Solvable potentials from below for a quadratic-plus-octic potential in two dimensions

(a) A particle in two dimensions has H = −∇² + V with V = r⁸/4 + r² (ħ²/2m = 1). E₀ < E₁ < … are its levels among radial states. Bound the first levels from below, each by its own solvable potential, and enclose the spacing E₁ − E₀.
(b) E₀ < E₁ < … are its levels with angular momentum ℓ = 1. The rest is as in (a).
(c) E₀ < E₁ < … are its levels with angular momentum ℓ = 2. The rest is as in (a).

Bounds are rounded outwards (lower ones down, upper ones up). Percentages and bounds on E₁ − E₀ come from the rounded numbers as printed.

(a) Here ∇²ψ = ψ″ + ψ′/r, with weight r.

By the min–max principle, V ≥ V₀ + C everywhere puts each level at least C above the matching level of V₀. The best V₀ can differ for each n.

Level n = 0. The harmonic potential V₀ = 16r²/9 has levels eₙ = (4/3)(4n + 2). Since
  V − V₀ + 11/20 = r⁸/4 − 7r²/9 + 11/20 = (r² − 1)²(r⁴/4 + r²/2 + 7/36) + (5/9)(r² − 4/5)² ≥ 0
min–max gives E₀ ≥ 8/3 − 11/20 = 127/60.

Level n = 1. The harmonic potential V₀ = 4r² has levels eₙ = 2(4n + 2). Since
  V − V₀ + 13/4 = r⁸/4 − 3r² + 13/4 = (1/4)(r⁴ − 2)² + (r² − 3/2)² ≥ 0
min–max gives E₁ ≥ 12 − 13/4 = 35/4.

Level n = 2. The harmonic potential V₀ = 9r² has levels eₙ = 3(4n + 2). Since
  V − V₀ + 12 = r⁸/4 − 8r² + 12 = (r² − 2)²(r⁴/4 + r² + 3) ≥ 0
min–max gives E₂ ≥ 30 − 12 = 18.

Upper bounds. The eigenvalues of H on any two-dimensional subspace, its Ritz values, lie above E₀ and E₁ in turn. Take φ = e^(−4r²/3) and the orthogonal χ = (r² − 3/8)φ. Matrix elements are taken as (g, Hh) = ∫(g′h′ + Vgh). Averaging over the normalized φ², ⟨rⁿ⁺²⟩/⟨rⁿ⟩ = 3(n + 2)/16, so ⟨r²⟩ = 3/8, ⟨r⁴⟩ = 9/32, ⟨r⁶⟩ = 81/256, ⟨r⁸⟩ = 243/512, ⟨r¹⁰⟩ = 3645/4096 and ⟨r¹²⟩ = 32805/16384. Then
  (φ, Hφ) = ⟨r⁸/4 + 73r²/9⟩ = 243/2048 + 73/24 = 19417/6144
  (φ, Hχ) = ⟨r¹⁰/4 − 3r⁸/32 + 73r⁴/9 − 67r²/8⟩ = 3645/16384 − 729/16384 + 73/32 − 201/64 = −2791/4096
  (χ, Hχ) = ⟨r¹²/4 − 3r¹⁰/16 + 9r⁸/256 + 73r⁶/9 − 67r⁴/4 + 585r²/64⟩ = 32805/65536 − 10935/65536 + 2187/131072 + 657/256 − 603/128 + 1755/512 = 214119/131072
  ‖χ‖² = ⟨r⁴ − 3r²/4 + 9/64⟩ = 9/32 − 9/32 + 9/64 = 9/64
The Ritz values solve (E − 19417/6144)(E − 23791/2048) = 7789681/2359296, so E₀ ≤ 45395/6144 − √((12989/3072)² + 7789681/2359296) < 2.79 and E₁ ≤ 45395/6144 + √((12989/3072)² + 7789681/2359296) < 12.00.

So 2.11 ≤ E₀ ≤ 2.79 and 8.75 ≤ E₁ ≤ 12.00, which gives 5.96 ≤ E₁ − E₀ ≤ 9.89. Numerically (not certified) the levels are 2.736, 11.425 and 24.455, so the lower bounds 2.11, 8.75 and 18.00 miss by 7.2%, 31% and 74% of the first spacing.

(b) Writing ψ = re^(iθ)f(r) makes f a radial function in 4 dimensions, with ∇²f = f″ + 3f′/r and weight r³.

Level n = 0. The harmonic potential V₀ = 9r²/4 has levels eₙ = (3/2)(4n + 4). Since
  V − V₀ + 33/32 = r⁸/4 − 5r²/4 + 33/32 = (r² − 1)²(r⁴/4 + r²/2 + 1/4) + (1/2)(r² − 5/4)² ≥ 0
min–max gives E₀ ≥ 6 − 33/32 = 159/32.

Level n = 1. The harmonic potential V₀ = 4r² has levels eₙ = 2(4n + 4). Since
  V − V₀ + 13/4 = r⁸/4 − 3r² + 13/4 = (1/4)(r⁴ − 2)² + (r² − 3/2)² ≥ 0
min–max gives E₁ ≥ 16 − 13/4 = 51/4.

Level n = 2. The harmonic potential V₀ = 9r² has levels eₙ = 3(4n + 4). Since
  V − V₀ + 12 = r⁸/4 − 8r² + 12 = (r² − 2)²(r⁴/4 + r² + 3) ≥ 0
min–max gives E₂ ≥ 36 − 12 = 24.

Upper bounds. Take φ = e^(−3r²/2) and the orthogonal χ = (r² − 2/3)φ. Averaging over the normalized φ², ⟨rⁿ⁺²⟩/⟨rⁿ⟩ = (n + 4)/6, so ⟨r²⟩ = 2/3, ⟨r⁴⟩ = 2/3, ⟨r⁶⟩ = 8/9, ⟨r⁸⟩ = 40/27, ⟨r¹⁰⟩ = 80/27 and ⟨r¹²⟩ = 560/81. Then
  (φ, Hφ) = ⟨r⁸/4 + 10r²⟩ = 10/27 + 20/3 = 190/27
  (φ, Hχ) = ⟨r¹⁰/4 − r⁸/6 + 10r⁴ − 38r²/3⟩ = 20/27 − 20/81 + 20/3 − 76/9 = −104/81
  (χ, Hχ) = ⟨r¹²/4 − r¹⁰/3 + r⁸/9 + 10r⁶ − 76r⁴/3 + 148r²/9⟩ = 140/81 − 80/81 + 40/243 + 80/9 − 152/9 + 296/27 = 940/243
  ‖χ‖² = ⟨r⁴ − 4r²/3 + 4/9⟩ = 2/3 − 8/9 + 4/9 = 2/9
The Ritz values solve (E − 190/27)(E − 470/27) = 5408/729, so E₀ ≤ 110/9 − √((140/27)² + 5408/729) < 6.4 and E₁ ≤ 110/9 + √((140/27)² + 5408/729) < 18.1.

So 4.9 ≤ E₀ ≤ 6.4 and 12.7 ≤ E₁ ≤ 18.1, which gives 6.3 ≤ E₁ − E₀ ≤ 13.2. Numerically (not certified) the levels are 6.25, 17.24 and 32.13, so the lower bounds 4.9, 12.7 and 24.0 miss by 12%, 41% and 74% of the first spacing.

(c) Writing ψ = r²e^(2iθ)f(r) makes f a radial function in 6 dimensions, with ∇²f = f″ + 5f′/r and weight r⁵.

Level n = 0. The harmonic potential V₀ = 4r² has levels eₙ = 2(4n + 6). Since
  V − V₀ + 13/4 = r⁸/4 − 3r² + 13/4 = (1/4)(r⁴ − 2)² + (r² − 3/2)² ≥ 0
min–max gives E₀ ≥ 12 − 13/4 = 35/4.

Level n = 1. The harmonic potential V₀ = 9r² has levels eₙ = 3(4n + 6). Since
  V − V₀ + 12 = r⁸/4 − 8r² + 12 = (r² − 2)²(r⁴/4 + r² + 3) ≥ 0
min–max gives E₁ ≥ 30 − 12 = 18.

Level n = 2. With the same comparison to V₀ = 9r², min–max gives E₂ ≥ 42 − 12 = 30.

Upper bounds. Take φ = r e^(−2r²) and the orthogonal χ = (r² − 1)φ. Averaging over the normalized φ², ⟨rⁿ⁺²⟩/⟨rⁿ⟩ = (n + 8)/8, so ⟨1/r²⟩ = 4/3, ⟨r²⟩ = 1, ⟨r⁴⟩ = 5/4, ⟨r⁶⟩ = 15/8, ⟨r⁸⟩ = 105/32, ⟨r¹⁰⟩ = 105/16 and ⟨r¹²⟩ = 945/64. Then
  (φ, Hφ) = ⟨r⁸/4 + 17r² − 8 + 1/r²⟩ = 105/128 + 17 − 8 + 4/3 = 4283/384
  (φ, Hχ) = ⟨r¹⁰/4 − r⁸/4 + 17r⁴ − 33r² + 11 − 1/r²⟩ = 105/64 − 105/128 + 85/4 − 33 + 11 − 4/3 = −485/384
  (χ, Hχ) = ⟨r¹²/4 − r¹⁰/2 + r⁸/4 + 17r⁶ − 58r⁴ + 58r² − 14 + 1/r²⟩ = 945/256 − 105/32 + 105/128 + 255/8 − 145/2 + 58 − 14 + 4/3 = 4561/768
  ‖χ‖² = ⟨r⁴ − 2r² + 1⟩ = 5/4 − 2 + 1 = 1/4
The Ritz values solve (E − 4283/384)(E − 4561/192) = 235225/36864, so E₀ ≤ 13405/768 − √((1613/256)² + 235225/36864) < 10.7 and E₁ ≤ 13405/768 + √((1613/256)² + 235225/36864) < 24.3.

So 8.7 ≤ E₀ ≤ 10.7 and 18.0 ≤ E₁ ≤ 24.3, which gives 7.3 ≤ E₁ − E₀ ≤ 15.6. Numerically (not certified) the levels are 10.48, 23.62 and 40.27, so the lower bounds 8.7, 18.0 and 30.0 miss by 14%, 43% and 78% of the first spacing.